Testing seven moments of three qubits

X, Y, Z are Pauli matrices. Does any state have these means?
  (a) ⟨X₂⟩ = 0.3, ⟨Z₁⟩ = −0.4, ⟨Z₂⟩ = −0.2, ⟨Z₁X₂⟩ = 0.3, ⟨Z₁Z₂⟩ = 0.5, ⟨X₁Z₂X₃⟩ = −0.1, ⟨Y₁Y₂X₃⟩ = −0.9
  (b) ⟨X₂⟩ = −0.6, ⟨Z₁⟩ = −0.1, ⟨Z₂⟩ = 0.3, ⟨Z₁X₂⟩ = 0, ⟨Z₁Z₂⟩ = 0.1, ⟨X₁Z₂X₃⟩ = 0.1, ⟨Y₁Y₂X₃⟩ = −0.8
  (c) ⟨X₂⟩ = −0.6, ⟨Z₁⟩ = −0.2, ⟨Z₂⟩ = −0.5, ⟨Z₁X₂⟩ = 0.4, ⟨Z₁Z₂⟩ = 0.6, ⟨X₁Z₂X₃⟩ = −0.3, ⟨Y₁Y₂X₃⟩ = 0.3
  (d) ⟨X₂⟩ = 0.5, ⟨Z₁⟩ = 0.9, ⟨Z₂⟩ = −0.7, ⟨Z₁X₂⟩ = 0.5, ⟨Z₁Z₂⟩ = −0.8, ⟨X₁Z₂X₃⟩ = 0.1, ⟨Y₁Y₂X₃⟩ = 0.4

(a) For A = x₁·Z₁ + x₂·Z₂ + x₃·Z₁Z₂ + x₄·iZ₁Y₂ + x₅·X₁X₃ with real x, every state has ⟨A†A⟩ = xᵀMx ≥ 0. Here Mᵢⱼ is the real part of ⟨Oᵢ†Oⱼ⟩, for the operators O in A:
  M₁₁ = 1; M₁₂ = ⟨Z₁Z₂⟩; M₁₃ = ⟨Z₂⟩; M₁₄ = 0; M₁₅ = 0
  M₂₂ = 1; M₂₃ = ⟨Z₁⟩; M₂₄ = ⟨Z₁X₂⟩; M₂₅ = ⟨X₁Z₂X₃⟩
  M₃₃ = 1; M₃₄ = ⟨X₂⟩; M₃₅ = 0
  M₄₄ = 1; M₄₅ = ⟨Y₁Y₂X₃⟩
  M₅₅ = 1
With the given numbers, M = [[1, 0.5, −0.2, 0, 0], [0.5, 1, −0.4, 0.3, −0.1], [−0.2, −0.4, 1, 0.3, 0], [0, 0.3, 0.3, 1, −0.9], [0, −0.1, 0, −0.9, 1]]. No principal 2 × 2 minor is negative. Completing squares,
  10xᵀMx = (1/10)(10x₁ + 5x₂ − 2x₃)² + (1/10)(−x₂ − 9x₄ + 10x₅)² + (3/80)(−5x₂ + 16x₃ + 5x₄)² + (1/6160)(243x₂ + 77x₄)² − (481/154)x₂².

The squared forms are independent, so a negative coefficient makes xᵀMx negative for some x, and no state has these means. For example, A = 2Z₂ + 2Z₁Z₂ − 4iZ₁Y₂ − 3X₁X₃ demands 33 + 8⟨Z₁⟩ − 16⟨Z₁X₂⟩ − 12⟨X₁Z₂X₃⟩ − 16⟨X₂⟩ + 24⟨Y₁Y₂X₃⟩ ≥ 0, but 33 + 8·(−0.4) − 16·0.3 − 12·(−0.1) − 16·0.3 + 24·(−0.9) = −0.2.

(b) With the given numbers, M = [[1, 0.1, 0.3, 0, 0], [0.1, 1, −0.1, 0, 0.1], [0.3, −0.1, 1, −0.6, 0], [0, 0, −0.6, 1, −0.8], [0, 0.1, 0, −0.8, 1]]. Completing squares,
  10xᵀMx = (2/5)(−3x₃ + 5x₄ − 4x₅)² + (1/10)(10x₁ + x₂ + 3x₃)² + (1/90)(5x₂ − 24x₃ + 18x₅)² + (1/77940)(866x₂ + 3x₃)² − (1559/1732)x₃².

No state has these means: A = Z₁ − 3Z₁Z₂ − 4iZ₁Y₂ − 3X₁X₃ demands 35 − 6⟨Z₂⟩ + 24⟨X₂⟩ + 24⟨Y₁Y₂X₃⟩ ≥ 0, but 35 − 6·0.3 + 24·(−0.6) + 24·(−0.8) = −0.4.

(c) With the given numbers, M = [[1, 0.6, −0.5, 0, 0], [0.6, 1, −0.2, 0.4, −0.3], [−0.5, −0.2, 1, −0.6, 0], [0, 0.4, −0.6, 1, 0.3], [0, −0.3, 0, 0.3, 1]]. Completing squares,
  10xᵀMx = (1/10)(10x₁ + 6x₂ − 5x₃)² + (1/10)(−3x₂ + 3x₄ + 10x₅)² + (1/30)(2x₂ + 15x₃ − 12x₄)² + (1/430)(57x₂ + 43x₄)² − (1412/645)x₂².

No state has these means: A = 2Z₁ − 2Z₂ + 2Z₁Z₂ + 2iZ₁Y₂ − X₁X₃ demands 17 − 8⟨Z₁Z₂⟩ + 8⟨Z₂⟩ − 8⟨Z₁⟩ − 8⟨Z₁X₂⟩ + 4⟨X₁Z₂X₃⟩ + 8⟨X₂⟩ − 4⟨Y₁Y₂X₃⟩ ≥ 0, but 17 − 8·0.6 + 8·(−0.5) − 8·(−0.2) − 8·0.4 + 4·(−0.3) + 8·(−0.6) − 4·0.3 = −0.6.

(d) With the given numbers, M = [[1, −0.8, −0.7, 0, 0], [−0.8, 1, 0.9, 0.5, 0.1], [−0.7, 0.9, 1, 0.5, 0], [0, 0.5, 0.5, 1, 0.4], [0, 0.1, 0, 0.4, 1]]. Completing squares,
  10xᵀMx = (1/10)(10x₁ − 8x₂ − 7x₃)² + (1/10)(x₂ + 4x₄ + 10x₅)² + (1/350)(35x₂ + 34x₃ + 46x₄)² + (1/72100)(93x₃ + 412x₄)² + (691/412)x₃².

No square has a negative coefficient, which proves nothing by itself. But the means are those of |↑↑↑⟩ + |↑↑↓⟩ + 4|↑↓↑⟩ + |↑↓↓⟩ + |↓↑↓⟩ (with Z = 1 on ↑), of squared norm 20.